Bound states of a network with six attractive vertices and two leads

The wires are AB, AD, AM, BC, CE, FG, HK, JL of length 1; CF, EH, HI, HJ, IK, LM, MN of length 2. Half-infinite leads start at F and L. A continuous ψ has the energy ∫ψ′² + Σαψ(vertex)², with α = −1 at K; α = −1/2 at B, E, F, I and J; α = 0 at A, C, D, H and N; α = 1 at G; α = 2 at M; α = 3 at L. Count the levels λ = −κ² below the continuum, and bound them.

Bounds on λ and κ are rounded outwards (lower ones down, upper ones up), and for the supersolution κ coth κℓ is rounded down and κ/sinh κℓ up. Percentages and factors come from the printed bounds, and are rounded up.

For given vertex values, named after the vertices, the least energy is approached with ψ linear on the wires and nearly constant on the leads:

3A² + 3B²/2 + 5C²/2 + D² + E² + F² + 2G² + 5H²/2 + I²/2 + J² + K²/2 + 9L²/2 + 4M² + N²/2 − 2AB − 2AD − 2AM − 2BC − 2CE − CF − EH − 2FG − HI − HJ − 2HK − IK − 2JL − LM − MN
= (D − A)² + 2(G − F/2)² + (1/2)(F − C)² + (1/2)(N − M)² + 2(A − B/2 − M/2)² + (B − C − M/2)² + (C − E − M/2)² + (1/2)(I − H − K)² + (J − H/2 − L)² + (7/2)(L − H/7 − M/7)² + (17/7)(M − 7E/34 − H/34)² − (7/68)(E + 5H)² + (17/4)(H − 6K/17)² − (9/17)K².

With two negative squares, there are exactly two negative levels.

Cutting every wire at its midpoint lowers all levels, and forcing ψ = 0 at a vertex's neighbours raises the lowest. Either way, each attractive vertex is left at the centre of a star, whose κ solves one equation.

vertex | cut star | pinned star
B | κ[2 tanh(κ/2)] = 1/2, κ ≤ 0.723 | unbound: Σ1/ℓ = 2 ≥ 1/2
E, J | κ[tanh(κ/2) + tanh(κ)] = 1/2, κ ≤ 0.602 | unbound: Σ1/ℓ = 3/2 ≥ 1/2
F | κ[1 + tanh(κ/2) + tanh(κ)] = 1/2, κ ≤ 0.336 | unbound: Σ1/ℓ = 3/2 ≥ 1/2
I | κ[2 tanh(κ)] = 1/2, κ ≤ 0.522 | unbound: Σ1/ℓ = 1 ≥ 1/2
K | κ[tanh(κ/2) + tanh(κ)] = 1, κ ≤ 0.888 | unbound: Σ1/ℓ = 3/2 ≥ 1

So λ₁ ≥ −0.789. No pinned star binds, though the network does.

For given vertex values, the least energy plus κ²∫ψ² is a quadratic form. Its matrix Q has the diagonal α + κ×(leads) + Σκ coth κℓ and the off-diagonals −κ/sinh κℓ. At κ = 0.53, (κ coth κℓ, κ/sinh κℓ) is (1.091, 0.955) for ℓ = 1; (0.674, 0.418) for ℓ = 2. Rounded down and applied to (4, 7, 8, 4, 14, 3, 2, 24, 37, 10, 51, 2, 2, 2), Q gives

A: 3.273×4 − 0.955×(7 + 4 + 2) = 0.677
B: 1.682×7 − 0.955×(4 + 8) = 0.314
C: 2.856×8 − 0.955×(7 + 14) − 0.418×3 = 1.539
D: 1.091×4 − 0.955×4 = 0.544
E: 1.265×14 − 0.955×8 − 0.418×24 = 0.038
F: 1.795×3 − 0.418×8 − 0.955×2 = 0.131
G: 2.091×2 − 0.955×3 = 1.317
H: 3.113×24 − 0.418×(14 + 37 + 10) − 0.955×51 = 0.509
I: 0.848×37 − 0.418×(24 + 51) = 0.026
J: 1.265×10 − 0.418×24 − 0.955×2 = 0.708
K: 0.765×51 − 0.955×24 − 0.418×37 = 0.629
L: 5.295×2 − 0.955×10 − 0.418×2 = 0.204
M: 4.439×2 − 0.955×4 − 0.418×(2 + 2) = 3.386
N: 0.674×2 − 0.418×2 = 0.512

Such a positive vector with no negative row (a supersolution) makes Q positive semidefinite, so λ₁ ≥ −0.2809. In general Q has one negative pivot for each level below −κ². Take the pivots from A to N.

At κ = 0.52 they are 3.27, 1.40, 2.19, 0.736, 0.830, 1.65, 1.54, 2.87, 0.776, 1.19, 0.0062, 0.987, 2.28, 0.591, and at 0.519 the negative one is L's −2.4, so −0.2704 ≤ λ₁ ≤ −0.2693.
At κ = 0.0694 they are 3.00, 1.17, 1.65, 0.526, 0.345, 0.597, 0.329, −0.506, 0.997, 1.25, 1.80, 3.58, 0.497, 0.0030, and at 0.0693 the negative ones are H's −0.51 and N's −0.0021, so −0.004817 ≤ λ₂ ≤ −0.004802.

Against those upper bounds, κ² of the deepest cut stars overstates the binding energies by at most a factor of 3.0 and a factor of 109, and the supersolution, with κ set just above the numerical ground state's, overstates the first by at most 4.4%.

With R the inverse of the zero-energy form's matrix, changing one α by −1/Rᵥᵥ makes that form singular, and a level passes through zero.

vertex | α | Rᵥᵥ | the count becomes
A | 0 | −24/7 | 1 for α ≥ 7/24 ≈ 0.292
B | −1/2 | −82/7 | 1 for α ≥ −17/41 ≈ −0.415
C | 0 | −75/7 | 1 for α ≥ 7/75 ≈ 0.0933
D | 0 | −17/7 | 1 for α ≥ 7/17 ≈ 0.412
E | −1/2 | −68/7 | 1 for α ≥ −27/68 ≈ −0.397
F | −1/2 | −61/7 | 1 for α ≥ −47/122 ≈ −0.385
G | 1 | −47/28 | 1 for α ≥ 75/47 ≈ 1.60
H | 0 | 0 | 2 for every α
I | −1/2 | −11/9 | 1 for α ≥ 7/22 ≈ 0.318
J | −1/2 | 9/7 | 3 for α < −23/18 ≈ −1.28
K | −1 | −17/9 | 1 for α ≥ −8/17 ≈ −0.471
L | 3 | 2/7 | 3 for α < −1/2
M | 2 | 0 | 2 for every α
N | 0 | 2 | 3 for α < −1/2